Free energy of the Blume–Capel model on the trellis lattice

The infinite trellis lattice has sites A and B in each cell (x,y). The bonds are A–A(1,0), A–B, A–B(−1,0), A–B(0,−1), B–B(1,0) and their translates, where a bare letter means cell 0. Each site has a spin σ = +1, 0 or −1. The Boltzmann weight has a factor (4/3)^(σᵢσⱼ) for each bond. Z sums these weights on a box of N sites with free boundaries. Bound p = lim (ln Z)/N, which is −βf per site.

Bounds are rounded outwards (lower ones down, upper ones up). Gaps and percentages come from the printed numbers.

The best product state found is uniform. Its mean log weight is zero, so its entropy gives p ≥ 1.0986 (Gibbs–Bogoliubov).

Order the sites by y, then x, then letter, and write the weight as a product of one factor W per site, which depends on that site and on a few earlier ones, its shield. Summing over the last site turns its W into a number R(shield), and so on backwards, so each site multiplies Z by between min R and max R. Moving a positive factor from some sites in one W to their translates in another leaves p unchanged, and can make R more even. Each site is numbered 0, and its shield 1, 2, … is the first k of its list, but always includes those before the semicolon, with which it interacts.
A: B(−1,0), A(−1,0), B(0,−1); B(1,−1), B(2,−1), B(3,−1), B(4,−1), B(−2,0)
B: A, B(−1,0); B(1,−1), B(2,−1), B(3,−1), B(−2,0), B(4,−1), B(−3,0)
Shield states are listed up to reversing all spins.

With nothing moved, only the sites that interact with site 0 matter.
A: W = (4/3)^(σ₀σ₁ + σ₀σ₂ + σ₀σ₃), so R(+++) = 2.370 + 1 + 0.422 = 3.792, R(++0) = R(+0+) = R(0++) = 1.7778 + 1 + 0.5625 ≈ 3.340, R(+0−) = R(+−0) = R(0+−) = R(000) = 3 = 3.000, and otherwise R = 3.083.
B: W = (4/3)^(σ₀σ₁ + σ₀σ₂), so R(++) = 16/9 + 1 + 9/16 = 481/144, R(+0) = R(0+) = 4/3 + 1 + 3/4 = 37/12, R(+−) = R(00) = 3.
Hence, rounding outwards, 3.000 × 3 ≤ e^(2p) ≤ 3.793 × 481/144, and 1.098 ≤ p ≤ 1.270.

At k = 2, move factors from 1 of B to 0 of A; 2 of B to 0 of B; 1,2 of A to 0,1 of B and 1,2 of B to 0,1 of A.
A: W = (4/3)^(σ₀σ₁ + σ₀σ₂ + σ₀σ₃) · (25/24)^(σ₀²) · (21/22)^(σ₁σ₂) · (15/14)^(σ₀σ₁), so R(+++) = 2.5253 + 0.9545 + 0.3915 ≈ 3.871, R(++0) = 3.371, R(++−) = 1.420 + 0.955 + 0.696 = 3.071, R(+0+) = 3.531, R(+00) = 3.217, R(+0−) = 3.088, R(+−+) = 3.370, R(+−0) = 3.235, R(+−−) = 3.283, R(0++) = 3.438, R(0+0) = R(00+) = 3.170, R(0+−) = R(000) = 3.083.
B: W = (4/3)^(σ₀σ₁ + σ₀σ₂) · (24/25)^(σ₁²) · (32/31)^(σ₀² − σ₂²) · (22/21)^(σ₀σ₁) · (14/15)^(σ₁σ₂), so R(++) = 1.669 + 0.868 + 0.481 = 3.018, R(+0) = 1.3842 + 0.9600 + 0.7094 ≈ 3.054, R(+−) = 1.078 + 0.996 + 0.982 = 3.056, R(0+) = 1.333 + 0.969 + 0.750 = 3.052, R(00) = 2×1.0323 + 1 ≈ 3.065.
Hence, rounding outwards, 3.071 × 3.017 ≤ e^(2p) ≤ 3.872 × 3.065, and 1.113 ≤ p ≤ 1.237.

At k = 3, move factors from 1 of A to 0 of B; 1,2 of A to 0,1 of B; 1,3 of A to 0,3 of B and 1,2 of B to 0,1 of A.
A: W = (4/3)^(σ₀σ₁ + σ₀σ₂ + σ₀σ₃) · (12/13)^(σ₁²) · (15/16)^(σ₁σ₂ + σ₁σ₃) · (18/17)^(σ₀²σ₁² + σ₀σ₁), so R(+++) = 3.310, R(++0) = R(+0+) = 3.077, R(++−) = R(+00) = R(+−+) = 1.380 + 0.923 + 0.692 = 2.995, R(+0−) = R(+−0) = 3.073, R(+−−) = 3.334, R(0++) = 1.7778 + 1 + 0.5625 ≈ 3.340, R(0+0) = R(00+) = 3.083, R(0+−) = R(000) = 3.000.
B: W = (4/3)^(σ₀σ₁ + σ₀σ₂) · (13/12)^(σ₀²) · (16/15)^(σ₀σ₁ + σ₀σ₃) · (17/18)^(σ₁²σ₂² + σ₁σ₂), so R(+++) = 3.324, R(++0) = 3.234, R(++−) = 1.7179 + 0.8920 + 0.5435 ≈ 3.153, R(+0+) = 1.6435 + 1 + 0.7141 ≈ 3.358, R(+00) = R(0++) = 3.302, R(+0−) = R(0+0) = 3.257, R(+−+) = 3.185, R(+−0) = R(00+) = 3.171, R(+−−) = R(000) = 3.167, R(0+−) = 3.221.
Hence, rounding outwards, 2.995 × 3.153 ≤ e^(2p) ≤ 3.341 × 3.358, and 1.122 ≤ p ≤ 1.209.

Next, arbitrary moved factors are optimized for each side separately, the lower one by a local search. The upper bound is then the Markov entropy decomposition, which replaces the entropy per site by that of a site given its shield. Gaps are relative to Δ = p − 1.0986, the gain over uniformly random states, which is 0.0582 at the midpoint of the best bounds.
k | shield states | p ≥ | p ≤ | gap/Δ | time
2 | 19 | 1.123 | 1.187 | 110% | 0.07 s
3 | 28 | 1.130 | 1.181 | 88% | 0.08 s
4 | 82 | 1.149 | 1.164 | 26% | 0.1 s
5 | 244 | 1.1543 | 1.1593 | 8.6% | 0.1 s
6 | 730 | 1.1554 | 1.1583 | 5.0% | 0.3 s
7 | 2,188 | 1.1560 | 1.1577 | 2.9% | 2 s
8 | 6,562 | 1.15636 | 1.15728 | 1.6% | 19 s

Adding B(1,−1) for A and B(2,−1) for B at k = 4 divides the gap by 3.4, while adding B(1,−1) for B at k = 3 removes 20% of it. The Bethe approximation, 1.1462, lies 17% of Δ below the best lower bound. At k = 5, the upper bound is 1.270 with nothing moved, 1.2217 with one-site factors, 1.1606 with pairs, 1.1594 with triples and 1.1593 with four-site factors, as with all factors.

The local distribution that attains the k = 8 upper bound has, uncertified, ⟨σᵢσⱼ⟩ = 0.194 and ⟨σᵢ²⟩ = 0.710, against 0 and 0.667 in the product state. With an added weight w^(σᵢ²) for each site, w = 10/11 gives p ≤ 1.09069 and w = 11/10 gives p ≤ 1.22593. As p is convex in ln w, with slope ⟨σᵢ²⟩, chords to p ≥ 1.15636 prove 0.689 ≤ ⟨σᵢ²⟩ ≤ 0.730, averaged over sites.